Bose–Hubbard model on the edge-centred diamond lattice at filling 2

Each site of the infinite edge-centred diamond lattice (a B site divides each bond of a diamond lattice of A sites) holds any number of bosons, n = b†b. An A site (1/3 of all) has 4 neighbours, and a B site has 2 neighbours.
H = −Σ_⟨ij⟩ K_ij + Σ u_i, with K_ij = b_i†b_j + h.c. and u = 10n(n − 1).
Bound e, the lowest energy per site at mean density ⟨n⟩ = 2.

Bounds and percentage ranges are rounded outwards (lower ends down, upper ends up). Gaps and other percentages come from the printed numbers.

Anderson's bound writes H as a sum of overlapping cluster Hamiltonians h, each at least its lowest level. A chemical potential handles the density: replacing u by v = u − 30n shifts e by −60. Each h conserves N = Σ n, so small N can be diagonalized (levels at or near the minimum are rounded down, to certified floors). For the tail of large N, h is bounded by a sum of one-site floors, since ±K_ij ≤ n_i + n_j.
A bond, from A to B, has h = −K₁₂ + ¼v₁ + ½v₂. On |0, 4⟩, |1, 3⟩, |2, 2⟩, |3, 1⟩, |4, 0⟩ it is [0, −2, 0, 0, 0; −2, −45/2, −√6, 0, 0; 0, −√6, −30, −√6, 0; 0, 0, −√6, −45/2, −2; 0, 0, 0, −2, 0]. For N = 0…5 the lowest levels are 0, −15.131, −23.264, −28.808, −31.3723, −29.984. For whole n the floor is 2.5n² − 11n ≥ 5n − 25.5 on A and 5n² − 21n ≥ 5n − 33 on B, so h ≥ 5N − 58.5, which is at least −28.5 from N = 6 on. So e ≥ 60 + 4/3 × (−31.3723) ≥ 18.170.

For the star of bonds around an A site, let h be 0.91u − 24.9n at the centre, plus the mean of 1.14u − 28.8n − 2.96K over its 4 neighbours. For N = 0…12 the lowest levels are 0, −25.023, −34.078, −42.032, −49.472, −56.398, −62.274, −65.032, −67.034, −68.365, −68.8632, −66.55, −63.202. For whole n the floor is 9.1n² − 36.96n ≥ 3.6n − 44.72 on the centre and 2.85n² − 10.79n ≥ 3.6n − 17.52 on each of 4 tips, so h ≥ 3.6N − 114.8, which is at least −68 from N = 13 on.
For the star of bonds around a B site, let h be 0.43u − 12.3n at the centre, plus the mean of 0.045u − 0.9n − 0.52K over its 2 neighbours. For N = 0…9 the lowest levels are 0, −12.311, −16.082, −16.671, −17.15, −17.323, −17.332, −17.073, −16.625, −15.93. For whole n the floor is 4.3n² − 17.12n ≥ 0.9n − 18.84 on the centre and 0.225n² − 0.935n ≥ 0.9n − 3.74 on each of 2 tips, so h ≥ 0.9N − 26.32, which is at least −17.32 from N = 10 on.
The stars add up to H with u replaced by u − 26.7n, so e ≥ 53.4 + 1/3 × (−68.8632) + 2/3 × (−17.332) ≥ 18.890.

Trial states bound e from above. The best Gutzwiller product of one-site states that was found has probabilities P(0), P(1), … ≈ <0.001, 0.100, 0.794, 0.104, 0.002, <0.001, … with |⟨b⟩| = 0.93 on A, and <0.001, 0.061, 0.881, 0.057, 0.001, <0.001, … with |⟨b⟩| = 0.73 on B. From its unrounded amplitudes, on-site energy 21.5112 and hopping −1.8079 give e ≤ 19.704. Products of clusters of 2 and 1 sites, holding 1/4 of the bonds, give 19.615. Those of 4 sites, holding 9/16 of the bonds, give 19.480. A pair gas starts from n = 2 everywhere, with energy 20. Exciting a bond to (|3, 1⟩ + |1, 3⟩)/√2 costs Δ = 20, with matrix element τ = 2√3. Let ψ be the square root of a distribution that excites disjoint bonds with weight y² each, y = 0.15. As ψ ≥ 0 and no off-diagonal element of H is positive, other hops can be dropped, and a bond that is excited with probability w adds at most w(Δ − 2τ/y). The monomer–dimer recursion gives w ≥ 0.02025. With 4/3 bonds per site that adds at most −0.707, so e ≤ 19.293.

In the table, a cluster's bonds first have equal weights within a class, each with its share of its ends. Then each u, n and bond gets its own weight. The chemical potential is optimized for every entry. Sectors up to the listed N (lower for a row's smaller clusters) are certified one by one, on symmetric states, which hold the lowest level by Perron–Frobenius. A double star is a bond and every bond that touches it. An asterisk means that the tail's floor is reached, so a higher N could do better. Gaps from the reweighted bounds to 19.293 are relative to T = 1.25, the size of the retained hopping energy in the pair gas.
clusters | sites | N ≤ | states in the largest sector | e ≥ (equal) | e ≥ (reweighted) | gap | seconds
bonds | 2 | 24 | 25 | 18.170 | 18.170 | 90% | 0.1
stars | 5, 3 | 15 | 295 | 18.812 | 18.891 | 32% | 0.6
double stars | 6 | 28 | 49686 | 18.910 | 19.022* | 22% | 66

For the double stars, leaving the weights of n, of u or of the bonds unoptimized gives 18.940, 18.925 or 18.977. With all weights free, also making equivalent sites agree on every P(n) up to n = 5 gives 19.023. Thus 19.023 ≤ e ≤ 19.293, and the Gutzwiller bound is too high by 32% to 55% of T.

With the hopping scaled by s, using reweighted stars:
s | e ≥ | Gutzwiller e ≤ | its largest |⟨b⟩|
1/4 | 19.944 | 20.000 | 0
1/2 | 19.754 | 20.000 | 0
3/4 | 19.404 | 19.994 | 0.42
5/4 | 18.236 | 19.147 | 1.08
3/2 | 17.469 | 18.438 | 1.16
2 | 15.686 | 16.751 | 1.24
As e is concave in s, the true hopping energy at s = 1 is at least (15.686 − 19.293)/1 = −3.607 and at most (19.293 − 19.754)/0.5 = −0.922.